Onsager's bound for 46 ions in an anisotropic harmonic trap

46 classical point ions move in three dimensions: 40 of kind A (charge q = 1) and 6 of kind B (charge q = 6). A pair at distance r has the energy qq′/r, and the trap gives each particle q(x² + y² + 2z²)/2. Enclose the lowest energy E₀.

Bounds are rounded outwards (lower ones down, upper ones up), and the balanced spring constants down. Gaps come from the printed bounds, and shares of the gap are rounded so that they add up.

Onsager's idea is to smear each charge over a ball of radius a. By Newton's theorem that can only lower the repulsions, and it adds the self-energy 3q²/(5a). The result is a charged fluid, whose energy is convex in its density, so it can't lie below the fluid's equilibrium.

The fluid. A uniform ellipsoid with charge Q = 76 cancels the trap if its semi-axes have the product 3Q/4 = 57 and its depolarizing factors are 1/4, 1/4 and 1/2. The semi-axes X, Y, Z = 4.69468, 4.69468, 2.58621 balance spring constants of 0.99999, 0.99999, 1.99999, just below the true ones, which keeps the bound valid. Its energy is 0.9Q² R_F(X², Y², Z²) = 5198.4 × 0.2520037 ≈ 1310.016, with Carlson's elliptic integral.

Smearing also raises a particle's trap energy by (2/5)qa². The two costs are least at a³ = (3/4)q, when the ball has the fluid's density, and then total 0.9q²/a. The table uses the unrounded a.
kind | a | cost each | cost in all
A | 0.9086 | 0.99058 | 39.623
B | 1.651 | 19.6249 | 117.749
Subtracting 157.372 gives E₀ ≥ 1152.64.

The best of 300 numerical descents gives 1152.64 ≤ E₀ ≤ 1154.29. Smearing adds 26.23 to each of its second moments Σqx², which the table compares with the fluid's.
axis | fluid's edge | farthest particle | fluid's moment | crystal's | smeared crystal's
x | 4.69 | 4.08 | 335.0 | 309.2 | 335.4
y | 4.69 | 3.77 | 335.0 | 308.4 | 334.6
z | 2.59 | 1.98 | 101.7 | 75.95 | 102.2

Overlapping balls account for 15.0% of the gap (uncertified, from unrounded values): 74 AA pairs within 1.82, the closest at 1.36 (4.8%); 67 AB pairs within 2.56, the closest at 2.09 (9.5%) and 3 BB pairs within 3.30, the closest at 2.86 (0.7%). The rest is the smeared crystal's energy above the fluid's. Relative to the correlation energy, 155.7, by which the crystal undercuts the 1310.016 of the fluid, the gap is 1.1%. Other shapes, each at its best size, do no better:
smearing | lower bound | gap
hollow spheres | 1144.78 | 6.1%
Gaussian clouds | 1147.30 | 4.5%
balls of one radius, 1.362 | 1140.8 | 8.7%

By the virial theorem the trap holds a third of E₀, so in any ground state its energy is between 384.21 and 384.77.